Finite-size gap criteria for a qubit chain with a deformed, magnetized cluster state

On an infinite chain with the states |0⟩, |1⟩, Ω has amplitudes ⋯A(s₁)A(s₂)⋯, where
A(0) = [[0,0], [1,1]]
A(1) = [[2,−6], [0,0]]
In H = Σhᵢ, each h projects 3 adjacent sites on the kernel of their density matrix in Ω. Bound the bulk gap Δ.

All bounds are rounded outwards (lower ones down, upper ones up). The percentage width comes from the printed bounds, as does the percentage after “at least”, which is rounded down.

The entries of A(s₁)A(s₂)A(s₃) give the 3-site states that occur in Ω:
(1,1): −6|100⟩ − 12|101⟩ − 12|110⟩ + 8|111⟩
(1,2): −6|100⟩ + 36|101⟩ − 12|110⟩ − 24|111⟩
(2,1): |000⟩ + 2|001⟩ − 6|010⟩ + 4|011⟩
(2,2): |000⟩ − 6|001⟩ − 6|010⟩ − 12|011⟩
They span 4 of 8 dimensions. Products of length 2 span all 2×2 matrices and 3 sites have exactly 4 zero-energy states. So on any longer stretch those differ only by their end indices, and Ω is the infinite chain's only one. The range of h is the orthogonal complement, spanned by these orthogonal vectors (squared norms in brackets):
φ₁ = 6|000⟩ + |010⟩ (37)
φ₂ = 2|001⟩ − |011⟩ (5)
φ₃ = 2|100⟩ − |110⟩ (5)
φ₄ = 2|101⟩ + 3|111⟩ (13)

H² is H plus anticommutators, and only those of overlapping terms can be negative. Projectors obey {h₁,h₂} ≥ −c(h₁ + h₂), where c² is the largest eigenvalue x < 1 of h₁h₂. Its distinct blocks with such an x above 0, with the inner products of the unnormalized vectors:
φ₁|0⟩, φ₂|0⟩ against |0⟩φ₁, |0⟩φ₃: [[36,2], [2,1]]; (34225x − 1024)(x − 1) = 0; x = 1024/34225
φ₁|1⟩, φ₂|1⟩ against |0⟩φ₂, |0⟩φ₄: [[12,2], [−2,−3]]; (12025x − 1024)(x − 1) = 0; x = 1024/12025
φ₃|1⟩, φ₄|1⟩ against |1⟩φ₂, |1⟩φ₄: [[4,−2], [−2,9]]; (4225x − 1024)(x − 1) = 0; x = 1024/4225
So c ≤ 32/65, and likewise 0 at distance 2: H² ≥ (1 − 2Σc)H gives Δ ≥ 1/65.

Finite-size criteria. Let εₘ be the least nonzero level of m consecutive terms. Here ε₉ ≥ 0.2959, so for weights wⱼ the translates of (Σwⱼhⱼ)² sum to at least ε₉(Σwⱼ)²H/9, by Cauchy–Schwarz. That sum counts the products of terms n apart with weight qₙ = Σwⱼwⱼ₊ₙ. Compared with q₂H², it lacks only products of commuting terms, which are ≥ 0, and h² = h and {h,h′} ≤ h² + h′² bound its excess.
Knabe's flat weights: w = (1, 1, 1, 1, 1, 1, 1, 1, 1), q = (9, 8, 7, 6, 5, 4, 3, 2, 1), so 7H² + 4H ≥ (9²/9)·0.2959H, which is empty unless ε₉ > 4/9.
Gosset and Mozgunov's j(m + 1 − j): w = (9, 16, 21, 24, 25, 24, 21, 16, 9), q = (3333, 3168, 2772, 2240, 1659, 1104, 634, 288, 81), so 2772H² + 1353H ≥ (165²/9)·0.2959H, which is empty unless ε₉ > 123/275.

The transfer map E(X) = ΣA(s)XA(s)ᵀ is [[4,−12,−12,36], [0,0,0,0], [0,0,0,0], [1,1,1,1]] on X₁₁,X₁₂,X₂₁,X₂₂. From x²(x² − 5x − 32) = 0 its top eigenvalue is λ = (5 + 3√17)/2, with left eigenvector L = [[1,−0.8423], [−0.8423,4.685]] and right R = diag(1, 0.1301). The next in modulus is −3.685, so the correlation length is 1.17.

Upper bound. Superpose, with phases zˣ = e^(ikx), the states in which site x has B in place of A, where B(0) = e₂₁ + e₂₂, B(1) = 0 in matrix units eᵢⱼ. A term of H feels only the copies with B under it, and each φ contributes (from unrounded λ, L and R, here and below):
φ | N = ⟨φ|BAA + zABA + z²AAB⟩ | tr(N†LNR)/‖φ‖²
φ₁ | 6ze₂₁ + 6ze₂₂ | 5.1512
φ₂ | 4ze₂₁ − 12ze₂₂ | 32.548
φ₃ | −12ze₁₁ − 12ze₁₂ | 32.548
φ₄ | −24ze₁₁ + 72ze₁₂ | 96.199
The sum 166.4, over λ³tr(LR) = 1054, is the energy per site: 0.1579 at k = π. Less their component 0.379 along Ω, copies 0,1,2,3 sites apart overlap by 0.235, −0.0998, 0.0424, −0.0180, and the Fourier sum of all overlaps is the squared norm per site, 0.5821. So Δ ≤ 0.272. The single mode Σₓe^(ikx)(Oₓ − ⟨O⟩)Ω with O = |0⟩⟨0| and k = π gives 0.272. Optimizing B on 1, 2, 3, 4, 5, 6 sites (4, 8, 16, 32, 64, 128 parameters, 0.08 s) gives Δ ≤ 0.26651, 0.266443, 0.266438, 0.266437, 0.266437, 0.266437 at k = π.

The lower bounds from each length follow, but no length makes a finite-size criterion positive. A semidefinite program also finds a γ for which H² − γH splits into positive m-term pieces and positive distant products, so Δ ≥ γ.
m | largest matrix | εₘ ≥ | unknowns in the program | γ | seconds
3 | 8 | 0.4217 | 24 | 0.2564 | 0.03
4 | 16 | 0.3693 | 112 | 0.26595 | 0.04
5 | 32 | 0.3421 | 480 | 0.26631 | 0.1
6 | 64 | 0.3233 | 1984 | 0.266396 | 2
7 | 128 | 0.3111 | – | not run | 0.03
8 | 256 | 0.3023 | – | not run | 0.1
9 | 512 | 0.2959 | – | not run | 0.9

So 0.266396 ≤ Δ ≤ 0.266437, a width of 0.015% of the upper bound. The level ε₉ exceeds Δ by at least 11%.

Multiplying A(1) by t and rebuilding h gives these brackets, from γ on 5 terms and B on 5 sites:
t | correlation length | Δ
1/3 | 1.34 | 0.220 to 0.221
1/2 | 1.44 | 0.199 to 0.201
1 | 1.17 | 0.266 to 0.267
2 | 0.720 | 0.517 to 0.518
3 | 0.530 | 0.699 to 0.700